¹¹²Sn in the d5/2–g7/2–s1/2–d3/2–h11/2 shell model with a contact force

¹¹²Sn is modelled as twelve neutrons outside an inert ¹⁰⁰Sn core, in the finite basis of the orbits 1d5/2, 0g7/2, 2s1/2, 1d3/2 and 0h11/2 at ε = 0, 0.2, 2.4, 2.6 and 3 MeV. They interact only through the contact force −C b³ δ(r₁ − r₂), for oscillator orbitals of length b, with C = 80 MeV. Bound the ground-state energy E, the lowest of 1.2×10⁷ levels.

Bounds are rounded outwards (lower ones down, upper ones up). Gaps come from the printed numbers, and each set of other percentages is rounded to sum to 100%, counting any unlisted rest.

Some diagonal elements of the interaction V, in MeV:
d5/2–d5/2, J = 0, 2, 4: −2.80, −0.64, −0.27
d5/2–g7/2, J = 1…6: 0, −0.10, 0, −0.22, 0, −0.59
d5/2–s1/2, J = 2, 3: −0.72, 0
g7/2–g7/2, J = 0, 2, 4, 6: −3.06, −0.73, −0.36, −0.18
g7/2–s1/2, J = 3, 4: 0, −0.33
s1/2–s1/2, J = 0: −2.56
Between J = 0 pairs in d5/2, g7/2, s1/2, d3/2, h11/2, V ≈ [−2.80, −1.45, −1.04, −2.28, −1.68; −1.45, −3.06, −0.74, −1.18, −3.24; −1.04, −0.74, −2.56, −0.85, −0.85; −2.28, −1.18, −0.85, −1.86, −1.37; −1.68, −3.24, −0.85, −1.37, −3.79].

Average over all determinants of (d5/2)⁶ (g7/2)⁶. Pair counts times means of the unrounded V are 15·(−0.5595) for d5/2–d5/2, 36·(−0.2094) for d5/2–g7/2 and 15·(−0.4375) for g7/2–g7/2. With Σε = 1.2, this centroid gives E ≤ −21.29.

H is the sum over 66 pairs of V + (ε₁ + ε₂)/11, whose lowest eigenvalues are at least −8.871 (J = 0⁺), −2.901 (J = 2⁺), −2.616 (J = 0⁺) and −1.580 (J = 4⁺). So E ≥ 66·(−8.871) ≥ −585.49. By Yang's bound one pair state holds at most 12·22/(2·32) = 33/8 pairs, so filling the multiplets gives E ≥ (33/8)·(−8.871) + (165/8)·(−2.901) + (33/8)·(−2.616) + (297/8)·(−1.580) ≥ −165.88.

Minimizing ⟨H⟩ over two-body density matrices that obey necessary conditions gives a lower bound. Coupled to good angular momentum, the matrix has 160 entries. D, Q and G require ⟨O†O⟩ ≥ 0 for O = aa, a†a† and a†a, and T1 and T2 require ⟨O†O + OO†⟩ ≥ 0 for a†a†a† and a†a†a, in blocks labelled by the rank and parity of O. Where a row's optimum clearly violates a block not yet imposed, one is named.
conditions | blocks, largest size | E ≥ | gap | violated eigenvalue | time
D | 17, 9 | −585.440 | 3060% | G(1⁺): −4.2 | 50 ms
DQ | 34, 9 | −585.440 | 3060% | G(1⁺): −4.2 | 0.1 s
DG | 37, 14 | −39.668 | 3.0% | T2(7/2⁺): −0.18 | 0.2 s
DQG | 54, 14 | −39.668 | 3.0% | T2(7/2⁺): −0.18 | 0.2 s
+T1 | 81, 37 | −39.660 | 2.9% | T2(7/2⁺): −0.16 | 1 s
+T2 | 112, 118 | −39.200 | 0.33% | – | 16 s
From above, Hartree–Fock (0.2 s) gives −22.240 and seniority 0 (91 states, 0.1 s) gives −39.141. So −39.200 ≤ E ≤ −39.141 MeV, with the lower bound from the +T2 row, whose own certificate isn't printed. Gaps to that upper bound are shares of 17.851 MeV, the trial state's gain below the centroid, and include that state's own error.

In the trial state, the DQG certificate's squares make up its gap of 0.527 MeV (G 52%, D 48%). Of its 20 G blocks, these matter most. Listed, from unrounded values, are the lowest eigenvalue at the DQ optimum, the MeV lost if the block is dropped, its squares' value in the trial state, and the main transitions in its leading square.
block | eigenvalue | loss | value | transitions
(1⁺) | −4.23 | 26 | 0.01 | 44% h11/2→h11/2, 28% d5/2→d5/2, 13% d3/2→d5/2
(3⁺) | −4.23 | 6.6 | 0.03 | 47% h11/2→h11/2, 24% d5/2→d5/2, 7% s1/2→d5/2
(5⁺) | −4.23 | 1.6 | 0.001 | 66% h11/2→h11/2, 20% d5/2→d5/2, 8% g7/2→d5/2
(2⁻) | −3.68 | 0.19 | 0.03 | 76% h11/2→g7/2, 24% g7/2→h11/2
(3⁻) | −3.68 | 0.17 | 0.04 | 47% h11/2→d5/2, 31% h11/2→g7/2, 13% d5/2→h11/2
(4⁻) | −3.68 | 0.081 | 0.01 | 30% h11/2→g7/2, 29% h11/2→d3/2, 21% d3/2→h11/2
(7⁺) | −4.23 | 0.061 | 0 | 94% h11/2→h11/2, 6% g7/2→g7/2
(5⁻) | −3.68 | 0.058 | 0.04 | 49% h11/2→g7/2, 19% h11/2→d3/2, 13% d3/2→h11/2

The orbits' occupations (uncertified), and the number of pairs in the fullest J = 0 state, with I the total spin:
optimum | d5/2 | g7/2 | s1/2 | d3/2 | h11/2 | pairs | ⟨I²⟩
DQ | 2.53 | 3.38 | 0.72 | 1.52 | 3.85 | 66.00 | −2192.2
DQG | 3.72 | 4.49 | 0.50 | 1.11 | 2.18 | 3.60 | 0.0
+T1 | 3.70 | 4.52 | 0.50 | 1.10 | 2.19 | 3.61 | 0.0
+T2 | 3.58 | 4.41 | 0.52 | 1.12 | 2.38 | 3.70 | 0.1
Hartree–Fock | 5.98 | 5.94 | 0.01 | 0.07 | 0 | 0.99 | 7.5
seniority 0 | 3.55 | 4.37 | 0.52 | 1.15 | 2.40 | 3.72 | 0

With ⟨H⟩ ≤ −39.14 added, the last rung proves that the lowest state has, on average, 3.29 to 3.87 nucleons in d5/2, 4.09 to 4.72 in g7/2, 0.37 to 0.67 in s1/2, 0.92 to 1.34 in d3/2 and 2.07 to 2.69 in h11/2. So d5/2 holds at least 2.13 fewer than the 6 of simple filling.